Building Bazley's bound for ¹Σ⁺, ³Σ⁺ and ³Π in BLiH⁷⁺ (line with spacings R and 3R/2, R = 0.8 bohr)

Two electrons move in the continuum around fixed nuclei: B, Li and H lie on a line in that order, with spacings R and 3R/2, where R = 0.8. In atomic units Ĥ = h₁ + h₂ + 1/r₁₂, with h = −∇²/2 − 5/r_B − 3/r_Li − 1/r_H. Energies omit the nuclear repulsion, 15/0.8 + 3/1.2 + 5/2 = 23.75. The point group is C∞v, of whose rotations about the z axis only multiples of 45° are used to sort the states. In each of the sectors ¹Σ⁺ (totally symmetric), ³Σ⁺ and ³Π (transforming like x), the levels are E₀ ≤ E₁ ≤ …, with each multiplet counted once. Which configurations carry the lower bound on E₀?

Bounds are rounded outwards (lower ones down, upper ones up). Gaps and percentages come from the printed numbers.

The states of h below −2 are counted by the eigenvalues above 1 of its Birman–Schwinger kernel. Expanding that in 1950 Sturmians, with a bound on the rest, shows that eigenvalue number 30 is at most 0.978, so there are only 29: 9×σ + 6×π + 3×δ + φ. Gaussian orbitals |i⟩ approximate those, and 3×σ + 2×π more, marked °, allow for correlation. Bounds on their residuals prove h ≥ Σ eᵢ|i⟩⟨i| − 2(1 − P), where P projects on all 36. These are the main ones used below, with their radius about the centre of charge, their mean inverse distance from each kind of centre (which shows where they sit) and their e:

orbital | √⟨r²⟩ | ⟨1/r_B⟩ | ⟨1/r_Li⟩ | ⟨1/r_H⟩ | e
1σ | 0.566 | 4.87 | 1.38 | 0.52 | −16.896
2σ | 0.580 | 1.61 | 3.25 | 0.79 | −10.725
1π | 0.915 | 1.41 | 1.19 | 0.56 | −6.743
3σ | 1.28 | 1.29 | 0.89 | 0.56 | −5.793
4σ | 1.3 | 1.03 | 1.10 | 1.26 | −5.222
2π | 1.3 | 0.92 | 0.96 | 0.68 | −4.312
3π | 2.0 | 0.71 | 0.67 | 0.43 | −3.425
6σ | 2.0 | 0.72 | 0.77 | 0.99 | −3.134
7σ | 2.3 | 0.68 | 0.55 | 0.46 | −2.990
6π | 3.3 | 0.43 | 0.42 | 0.31 | −2.063
10σ° | 1.4 | 1.75 | 1.55 | 0.64 | −1.548
11σ° | 1.2 | 3.91 | 2.06 | 0.57 | −1.069
12σ° | 1.4 | 2.26 | 2.48 | 0.65 | −0.472
8π° | 1.6 | 1.71 | 1.32 | 0.52 | −0.109

Without repulsion a configuration has its bare energy, the sum of its e. A state with an electron outside P is only known to lie above −16.896 − 2 = −18.896, a ceiling on every bound from these orbitals. Bazley's projection restores part of the repulsion: by Cauchy–Schwarz, 1/r₁₂ is at least the operator that is (Q r₁₂ Q)⁻¹ on a set Q of configurations and 0 elsewhere, so that replacement lowers every level. A bound is set either by an eigenvalue of the matrix inside Q or by something left outside. Q starts from the lowest configuration. Each later step adds the lowest one outside if that holds the bound down, and otherwise the one that gains most at that step. The first few give a certificate: with their bare energies D on a diagonal and a rounded matrix M ≥ Q r₁₂ Q, completing squares in D + M⁻¹ − x leaves as many negative ones as there are eigenvalues below x. That is done with the exact M⁻¹ and shown rounded, without terms under 0.0005, and rounding M and x can leave it a little below the table's row for the same configurations. The conclusions use each table's last row, and not these short certificates.

¹Σ⁺ has 12·13/2 (σ⊗σ) + 8·9/2 (π⊗π) + 3·4/2 (δ⊗δ) + 1·2/2 (φ⊗φ) = 121 configurations. From above, 256 correlated Gaussians give −30.9296, which leaves 2.8624 to recover from bare (1σ)².

added to Q | its bare energy | bound set by | E₀ ≥ | recovered
(1σ)² | −16.896 − 16.896 = −33.792 | Q's matrix | −31.592 | 76.9%
1σ 2σ | −16.896 − 10.725 = −27.621 | Q's matrix | −31.532 | 79.0%
1σ 3σ | −16.896 − 5.793 = −22.689 | Q's matrix | −31.497 | 80.2%
1σ 11σ° | −16.896 − 1.069 = −17.965 | Q's matrix | −31.459 | 81.5%
1σ 4σ | −16.896 − 5.222 = −22.118 | Q's matrix | −31.428 | 82.6%
1σ 7σ | −16.896 − 2.990 = −19.886 | Q's matrix | −31.390 | 83.9%
1σ 12σ° | −16.896 − 0.472 = −17.368 | Q's matrix | −31.361 | 84.9%
all 121 |  | Q's matrix | −31.195 | 90.7%

For the first three, with x = −31.506:

rows of M | rows of M⁻¹, to four decimals | diagonal of D + M⁻¹ − x
0.456  −0.114  0.101 | 2.3081  0.3019  −0.1791 | 0.0221
−0.114  0.808  −0.107 | 0.3019  1.2930  0.0962 | 5.1780
0.101  −0.107  1.121 | −0.1791  0.0962  0.9174 | 9.7344

The quadratic form is about 9.734(v₃ − 0.018v₁ + 0.010v₂)² + 5.177(v₂ + 0.059v₁)² + 0.0010v₁². Outside Q nothing is below 1σ 4σ at −22.118, so E₀ ≥ −31.506, against the table's −31.497.

³Σ⁺ has 12·11/2 (σ⊗σ) + 8·7/2 (π⊗π) + 3·2/2 (δ⊗δ) = 97 configurations. From above, 256 correlated Gaussians give −26.3810, which leaves 1.2400 to recover from bare 1σ 2σ.

added to Q | its bare energy | bound set by | E₀ ≥ | recovered
1σ 2σ | −16.896 − 10.725 = −27.621 | Q's matrix | −26.516 | 89.1%
1σ 4σ | −16.896 − 5.222 = −22.118 | Q's matrix | −26.500 | 90.4%
2σ 3σ | −10.725 − 5.793 = −16.518 | Q's matrix | −26.489 | 91.3%
2σ 10σ° | −10.725 − 1.548 = −12.273 | Q's matrix | −26.481 | 91.9%
2σ 6σ | −10.725 − 3.134 = −13.859 | Q's matrix | −26.473 | 92.6%
1σ 10σ° | −16.896 − 1.548 = −18.444 | Q's matrix | −26.466 | 93.1%
1σ 6σ | −16.896 − 3.134 = −20.030 | Q's matrix | −26.455 | 94.0%
all 97 |  | Q's matrix | −26.407 | 97.9%

For the first three, with x = −26.49:

rows of M | rows of M⁻¹, to four decimals | diagonal of D + M⁻¹ − x
0.905  −0.150  −0.118 | 1.1352  0.1113  0.0904 | 0.0042
−0.150  1.481  0.061 | 0.1113  0.6873  −0.0205 | 5.0593
−0.118  0.061  1.407 | 0.0904  −0.0205  0.7192 | 10.6912

The quadratic form is about 10.691(v₃ + 0.008v₁ − 0.002v₂)² + 5.059(v₂ + 0.022v₁)² + 0.0010v₁². Outside Q nothing is below 1σ 3σ at −22.689, so E₀ ≥ −26.49, against the table's −26.489.

³Π has 12·8 (σ⊗π) + 8·3 (π⊗δ) + 3·1 (δ⊗φ) = 123 configurations. From above, 256 correlated Gaussians give −22.4249, which leaves 1.2141 to recover from bare 1σ 1π.

added to Q | its bare energy | bound set by | E₀ ≥ | recovered
1σ 1π | −16.896 − 6.743 = −23.639 | Q's matrix | −22.580 | 87.2%
1σ 3π | −16.896 − 3.425 = −20.321 | Q's matrix | −22.555 | 89.3%
1σ 8π° | −16.896 − 0.109 = −17.005 | Q's matrix | −22.544 | 90.2%
1σ 6π | −16.896 − 2.063 = −18.959 | Q's matrix | −22.529 | 91.4%
1σ 2π | −16.896 − 4.312 = −21.208 | Q's matrix | −22.519 | 92.2%
1π 3σ | −6.743 − 5.793 = −12.536 | Q's matrix | −22.511 | 92.9%
2σ 2π | −10.725 − 4.312 = −15.037 | Q's matrix | −22.508 | 93.2%
all 123 |  | Q's matrix | −22.458 | 97.3%

For the first three, with x = −22.546:

rows of M | rows of M⁻¹, to four decimals | diagonal of D + M⁻¹ − x
0.945  −0.220  −0.092 | 1.1036  0.1479  0.1125 | 0.0106
−0.220  1.832  −0.251 | 0.1479  0.5813  0.1294 | 2.8063
−0.092  −0.251  1.233 | 0.1125  0.1294  0.8458 | 6.3868

The quadratic form is about 6.387(v₃ + 0.018v₁ + 0.020v₂)² + 2.804(v₂ + 0.052v₁)² + 0.0010v₁². Outside Q nothing is below 1σ 2π at −21.208, so E₀ ≥ −22.546, against the table's −22.544.

Taking out of the full Q every configuration with an orbital of one symmetry lowers the bounds by:

orbitals | ¹Σ⁺ | ³Σ⁺ | ³Π
σ | 2.597 (to bare (1σ)²) | 1.214 (to bare 1σ 2σ) | 1.181 (to bare 1σ 1π)
π | 0.062 | 0.007 | 1.181 (to bare 1σ 1π)
δ | under 0.001 | under 0.001 | 0.006
φ | under 0.001 | unused | under 0.001

The full bounds took 33 s. In the vector that attains each (uncertified), the slack comes from the projected repulsion and from replacing h by e. Those two parts reach from the unrounded bound up to that vector's own true energy, and so need not add up to the gap to the Gaussians' upper bound. That gap is also given relative to the ionization energy (the ion's ground energy, from a separate trial function, less this level's upper bound: −16.889 + 30.929 = 14.040 for ¹Σ⁺, −16.889 + 26.381 = 9.492 for ³Σ⁺, −16.889 + 22.424 = 5.535 for ³Π).

sector | leading weights | true − projected repulsion | ⟨h₁ + h₂⟩ − bare | gap
¹Σ⁺ | (1σ)² 0.989, 1σ 2σ 0.0069, 1σ 3σ 0.0013 | 2.7647 − 2.4999 = 0.2648 | 0.0227 | 0.2654 (1.9%)
³Σ⁺ | 1σ 2σ 0.997, 1σ 4σ 0.00097, 1σ 3σ 0.00043 | 1.2116 − 1.1965 = 0.0151 | 0.0118 | 0.0260 (0.27%)
³Π | 1σ 1π 0.988, 1σ 2π 0.0051, 1σ 3π 0.0046 | 1.1633 − 1.1380 = 0.0253 | 0.0128 | 0.0331 (0.60%)